Choosing moments to bound the energy of a ring of 9 sites with bonds to first and second neighbours in the Hubbard model

The nine sites have one orbital each, and the 18 bonds are 1–2–…–9, 1–3, 1–8, 1–9, 2–4, 2–9, 3–5, 4–6, 5–7, 6–8 and 7–9. The Hamiltonian is H = −t Σ hᵢⱼ + U Σ nᵢ↑nᵢ↓, where hᵢⱼ = Σσ (c†ᵢσ cⱼσ + h.c.) hops along a bond. Here t = 1 and U = 2, so energies are in units of t.

E₀ is the lowest energy of this finite lattice model with seven electrons. Which of nine families of constraints raise a lower bound on it most?

Bounds are rounded outwards (lower ones down, upper ones up). Unless stated otherwise, gaps and percentages come from the printed numbers.

The one-electron levels are −4, −1.879 (twice), 0.347 (twice), 1.532 (twice) and 2 (twice), so seven free electrons leave an open shell, with one in the two orbitals at 0.347, at a total of −15.17. With the interaction, the best determinant found gives E₀ ≤ −12.51107, and a Lanczos vector of spin 1/2 over 10,584 determinants gives E₀ ≤ −12.83213. Their difference, 0.32106, serves as the correlation energy.

A ground state chosen with total Sᶻ = ½ makes the matrix ⟨A†B⟩ positive semidefinite for A, B in any list of operators, and has ⟨A†(Σnᵢ − 7)⟩ = ⟨A†(Sᶻ − ½)⟩ = 0, so the least ⟨H⟩ under these conditions is a lower bound. The first list has 1, cᵢσ, nᵢ, nᵢ↑nᵢ↓, cᵢ↑cᵢ↓, the spins Sᵢ and their adjoints. Averaging over the 18 permutations of the sites that preserve H leaves 43 unknown moments, and the bound is −15.17025, which up to rounding is no better than dropping the interaction. No state has the optimal moments found. They make site 1 empty, single and double with probabilities p₀ = 0.222, p₁ = 0.778 and p₂ = 0.000, for which Cauchy–Schwarz limits √(⟨h₁₂⟩² + ⟨h₁₃⟩² + ⟨h₁₈⟩² + ⟨h₁₉⟩²) to √(8p₁)(√p₀ + √p₂) = 1.18, yet they have √(0.917² + 0.769² + 0.769² + 0.917²) = 1.69.

At site 1 the equations of motion are
  [c₁↑, H] = −c₂↑ − c₃↑ − c₈↑ − c₉↑ + 2n₁↓c₁↑,
  [n₁↓c₁↑, H] = 2n₁↓c₁↑ − (n₁↓c₂↑ − S⁻₁c₂↓ + c†₂↓c₁↑c₁↓) − (n₁↓c₃↑ − S⁻₁c₃↓ + c†₃↓c₁↑c₁↓) − (n₁↓c₈↑ − S⁻₁c₈↓ + c†₈↓c₁↑c₁↓) − (n₁↓c₉↑ − S⁻₁c₉↓ + c†₉↓c₁↑c₁↓).
They suggest some of these nine candidates, each taken together with adjoints, spin-rotated images and i ↔ j:
- Hubbard operators: nᵢ↓cᵢ↑ on the 9 sites
- bond hops: c†ᵢσ cⱼσ′ on the 18 bonds
- spin-dressed electrons: Sᶻᵢcⱼ↑ + S⁻ᵢcⱼ↓ on the 18 bonds
- charge-dressed electrons: nᵢcⱼ↑ on the 18 bonds
- exchange operators: Sᵢ·Sⱼ on the 18 bonds
- assisted hops: Σσ (nᵢ,−σ − ½)c†ᵢσ cⱼσ on the 18 bonds
- distant spin dressings: Sᶻᵢcₖ↑ + S⁻ᵢcₖ↓ on the 18 pairs i, k two bonds apart
- distant pairs: cᵢσ cₖσ′ on the 18 pairs i, k two bonds apart
- three-site density matrices: ρ ⪰ 0 on the 36 connected triples

Each round tries every candidate left. The table gives the share of the remaining gap that it closes, and the best is kept. A row ends when its family is kept. We stop after six rounds. Figures for sets whose bounds aren't printed use unrounded values.

candidate | round 1 | round 2 | round 3 | round 4 | round 5 | round 6
Hubbard operators | 79%
bond hops | 66% | 28% | 3% | 1% | 6% | 5%
spin-dressed electrons | 0% | 67%
charge-dressed electrons | 24% | 27% | 12% | 9%
exchange operators | 0% | 0% | 0% | <0.1% | <0.1% | 0.1%
assisted hops | 20% | 0% | 0.1% | 0% | 0% | 0.1%
distant spin dressings | 0% | 17% | 34%
distant pairs | 0% | 0% | 1% | 0% | 0% | 0%
three-site density matrices | 47% | 23% | 6% | 3% | 10%

round | added | moments | largest block | seconds for the kept set | E₀ ≥ | gap/correlation energy
1 | Hubbard operators | 59 | 14 | 0.04 | −13.31461 | 150%
2 | spin-dressed electrons | 197 | 28 | 0.2 | −12.99299 | 50%
3 | distant spin dressings | 443 | 46 | 1.5 | −12.93901 | 33%
4 | charge-dressed electrons | 726 | 64 | 4.3 | −12.92977 | 30%
5 | three-site density matrices | 952 | 64 | 8.5 | −12.91995 | 27%
6 | bond hops | 1045 | 64 | 9.8 | −12.91519 | 26%

The spin-dressed electrons work together with the Hubbard operators: they raise the bound by under 0.001 in round 1, but by 0.32162 in round 2. Once the Hubbard operators are in, the gain from bond hops falls from 1.538 to 0.136. Leaving one family out of the final set multiplies its gap by 3.4 (Hubbard operators), 2.1 (spin-dressed electrons), 1.58 (distant spin dressings), 1.16 (charge-dressed electrons), 1.10 (three-site density matrices) and 1.06 (bond hops).

Here are some uncertified moments of the optima found, beside the symmetry-averaged trial state's. Spin correlations are left out where the energy needn't fix them yet.

moment | round 1 | round 2 | round 6 | trial state
⟨n₁↑n₁↓⟩ | 0.077 | 0.099 | 0.104 | 0.112
⟨h₁₂⟩ | 0.858 | 0.881 | 0.887 | 0.896
⟨h₁₃⟩ | 0.776 | 0.760 | 0.756 | 0.754
⟨S₁·S₂⟩ | – | −0.091 | −0.094 | −0.093
⟨S₁·S₃⟩ | – | −0.071 | −0.066 | −0.064

The mean occupations per one-electron orbital, each rounded on its own, are:

level | round 1 | round 2 | round 6 | trial state
−4.000 | 1.988 | 1.983 | 1.983 | 1.982
−1.879 | 1.918 | 1.945 | 1.953 | 1.966
0.347 | 0.570 | 0.533 | 0.519 | 0.509
1.532 | 0.019 | 0.025 | 0.022 | 0.020
2.000 | 0.0001 | 0.006 | 0.014 | 0.014

With the multipliers checked in interval arithmetic, the families kept give −12.91519 ≤ E₀ ≤ −12.83213. For other values of U, here is the bracket with the first list and Hubbard operators, and the share of it that one more family closes.

U | −8 | −2 | 1 | 4 | 8 | 16
E₀ ≤ | −31.060 | −18.172 | −13.919 | −11.122 | −9.131 | −7.594
E₀ ≥ | −33.263 | −18.701 | −14.089 | −12.165 | −10.771 | −9.471
bond hops | 0% | 23% | 35% | 14% | 6% | 2%
spin-dressed electrons | 9% | 33% | 68% | 62% | 57% | 54%
charge-dressed electrons | 25% | 39% | 27% | 20% | 16% | 17%
exchange operators | 0% | 0% | 0% | 0% | 0% | 0%
assisted hops | 0% | 0% | 0% | 0% | 2% | 8%
distant spin dressings | 7% | 11% | 27% | 15% | 18% | 21%
distant pairs | 0% | 0% | 0% | 0% | 0% | 0%
three-site density matrices | 28% | 30% | 16% | 22% | 24% | 32%